Order of two Bloch levels at Γ in a rectangular lattice with plane group p2gg

A particle in the infinite continuum has H = −∇² + V, with

V = −0.3 C₁ − 0.2 C₂ + 0.3 C₃
C₁ = cos x cos y
C₂ = cos 2y
C₃ = sin 2x sin y

The coordinates are the phases bᵢ·r of the cell's reciprocal basis, so ∇² = ∂x² + 0.75∂y², with energies in units of ħ²b₁²/2m. Reciprocal vectors G = (h, j) have integer entries, and |G|² = h² + 0.75j².

At Bloch vector k = (0, 0), sector A is odd under (x, y) → (−x + π, y + π) and (−x, −y). Sector B is even under (−x, −y), and odd under (−x + π, y + π). Bound their lowest levels, E_A and E_B, and Δ = E_B − E_A.

Bounds are rounded outwards (lower ones down, upper ones up). Percentages and bounds on Δ come from the printed numbers.

Term by term V ≥ −(0.3×1 + 0.2×1 + 0.3×1) = −0.8, and subdividing the cell proves V ≥ v = −0.501.

Sector A has symmetrized waves of kinetic energy 0.75, 1.75, 4, …, of which eight are needed.

function | kinetic energy t | mean square
f₁ = sin y | 0.75 | 1/2
f₂ = sin x cos y | 1.75 | 1/4
f₃ = sin 2x | 4 | 1/2
f₄ = cos x sin 2y | 4 | 1/4
f₅ = sin 3y | 6.75 | 1/2
f₆ = sin 2x cos 2y | 7 | 1/4
f₇ = sin 3x cos y | 9.75 | 1/4
f₈ = cos 4x sin y | 16.75 | 1/4

C₁f₁ = (1/2) f₄
C₂f₁ = −(1/2) f₁ + (1/2) f₅
C₃f₁ = (1/2) f₃ − (1/2) f₆
Vf₁ = 0.1 f₁ + 0.15 f₃ − 0.15 f₄ − 0.1 f₅ − 0.15 f₆
C₁f₃ = (1/2) f₂ + (1/2) f₇
C₂f₃ = f₆
C₃f₃ = (1/2) f₁ − (1/2) f₈
Vf₃ = 0.15 f₁ − 0.15 f₂ − 0.2 f₆ − 0.15 f₇ − 0.15 f₈

So f₁ has energy θ = 0.75 + 0.1 = 0.85, and squared couplings (after normalization) w₃ = 0.15² = 0.0225, w₄ = 0.15²/2 = 0.01125, w₅ = 0.1² = 0.01 and w₆ = 0.15²/2 = 0.01125. Orthogonal to f₁ and f₃, H ≥ t + v ≥ 1.75 − 0.501 = 1.249. So E = 0.835 is a lower bound if the Schur complement of H − E on f₁ and f₃ is nonnegative. Each other function lowers that by at most the product of its couplings over t + v − E, which leaves 1/2 × [[a, b], [b, c]], with
a = 0.015 − 0.01125/2.664 − 0.01/5.414 − 0.01125/5.664 ≥ 0.00694
c = 3.165 − 0.01125/0.414 − 0.02/5.664 − 0.01125/8.414 − 0.01125/15.414 ≥ 3.13222
|b| = |0.15 − 0.015/5.664| ≤ 0.14736
As a > 0 and ac ≥ b², E_A ≥ 0.835. From above, f₁ + u f₃ has energy (0.85 + 0.3 u + 4 u²)/(1 + u²), and u = −0.048 gives E_A ≤ 0.8429.

Sector B starts at t = 0.75, 1, 1.75, …, of which eight are needed.

function | t | mean square
g₁ = cos y | 0.75 | 1/2
g₂ = cos x | 1 | 1/2
g₃ = sin x sin y | 1.75 | 1/4
g₄ = cos x cos 2y | 4 | 1/4
g₅ = cos 2x cos y | 4.75 | 1/4
g₆ = cos 3y | 6.75 | 1/2
g₇ = sin 2x sin 2y | 7 | 1/4
g₈ = sin 3x sin y | 9.75 | 1/4

C₁g₁ = (1/2) g₂ + (1/2) g₄
C₂g₁ = (1/2) g₁ + (1/2) g₆
C₃g₁ = (1/2) g₇
Vg₁ = −0.1 g₁ − 0.15 g₂ − 0.15 g₄ − 0.1 g₆ + 0.15 g₇
C₁g₂ = (1/2) g₁ + (1/2) g₅
C₂g₂ = g₄
C₃g₂ = (1/2) g₃ + (1/2) g₈
Vg₂ = −0.15 g₁ + 0.15 g₃ − 0.2 g₄ − 0.15 g₅ + 0.15 g₈

Here θ = 0.75 − 0.1 = 0.65, and w₂ = 0.15² = 0.0225, w₄ = 0.15²/2 = 0.01125, w₆ = 0.1² = 0.01 and w₇ = 0.15²/2 = 0.01125. Keeping g₁ and g₂, with E = 0.58 below 1.75 − 0.501:
a = 0.07 − 0.01125/2.919 − 0.01/5.669 − 0.01125/5.919 ≥ 0.0624
c = 0.42 − 0.01125/0.669 − 0.02/2.919 − 0.01125/3.669 − 0.01125/8.669 ≥ 0.3919
|b| = |−0.15 − 0.015/2.919| ≤ 0.1552
As a > 0 and ac ≥ b², E_B ≥ 0.58. From above, g₁ + u g₂ has energy (0.65 − 0.3 u + u²)/(1 + u²), and u = 0.37 gives E_B ≤ 0.595.

So far −0.2629 ≤ Δ ≤ −0.24, which already puts B lower. Now let P project on a sector's n functions of least kinetic energy, listed above or not. Ritz's upper bound ignores the rest. Schur's lower bound keeps the couplings to them, but lowers V to −0.501 among them. Aronszajn's lowers W = V + 0.501 ≥ 0 to WP(PWP)⁻¹PW, and also bounds the second level, which Temple's inequality needs.

sector | n | Ritz (upper) | Schur | Aronszajn | Temple | (upper − best lower)/splitting | time
A | 1 | 0.850 | 0.833 | 0.833 | 0.712 | 6.7% | 4 ms
A | 4 | 0.8393 | 0.8355 | 0.8355 | 0.8136 | 1.5% | 4 ms
A | 9 | 0.8359177 | 0.8359101 | 0.8359101 | 0.8357907 | 0.0030% | 4 ms
A | 20 | 0.83591046 | 0.83591039 | 0.83591039 | 0.83590886 | 2.8×10⁻⁵% | 4 ms
B | 1 | 0.65 | 0.40 | 0.44 | 0.10 | 83% | 4 ms
B | 3 | 0.594 | 0.582 | 0.582 | 0.495 | 4.8% | 4 ms
B | 7 | 0.58355 | 0.58338 | 0.58338 | 0.58033 | 0.067% | 3 ms
B | 16 | 0.58339086 | 0.58339057 | 0.58339057 | 0.58337919 | 0.00011% | 4 ms

Hence −0.25251989 ≤ Δ ≤ −0.25251953, and B is lower. Among all the levels at this k (uncertified), E_A is band 3 and E_B is band 2.

First-order perturbation theory gives Δ = −0.2. Second order gives 0.85 − 0.03375/3.25 − 0.01/6 − 0.01125/6.25 ≈ 0.836149 for A, which is provably too high, by about 0.094% of |Δ|. For B it gives 0.65 − 0.0225/0.25 − 0.01125/3.25 − 0.01/6 − 0.01125/6.25 ≈ 0.553072, which is provably too low, by about 12% of |Δ|.

Against E_A ≈ 0.835910399 (from a more precise calculation), at n = 9 the Ritz value, 0.835917655, is 0.000007256 too high and the Schur bound, 0.835910117, is 0.000000282 too low. The omitted part of the state has mean kinetic energy 14 and mean potential 0.01 (uncertified), where the bound assumes −0.501. Giving every omitted function the least of their kinetic energies, 10.75, makes the Schur bound 0.835906812, which multiplies its error by 13. Using the floor −0.8 instead makes the Schur bound 0.835909941, which multiplies its error by 1.6.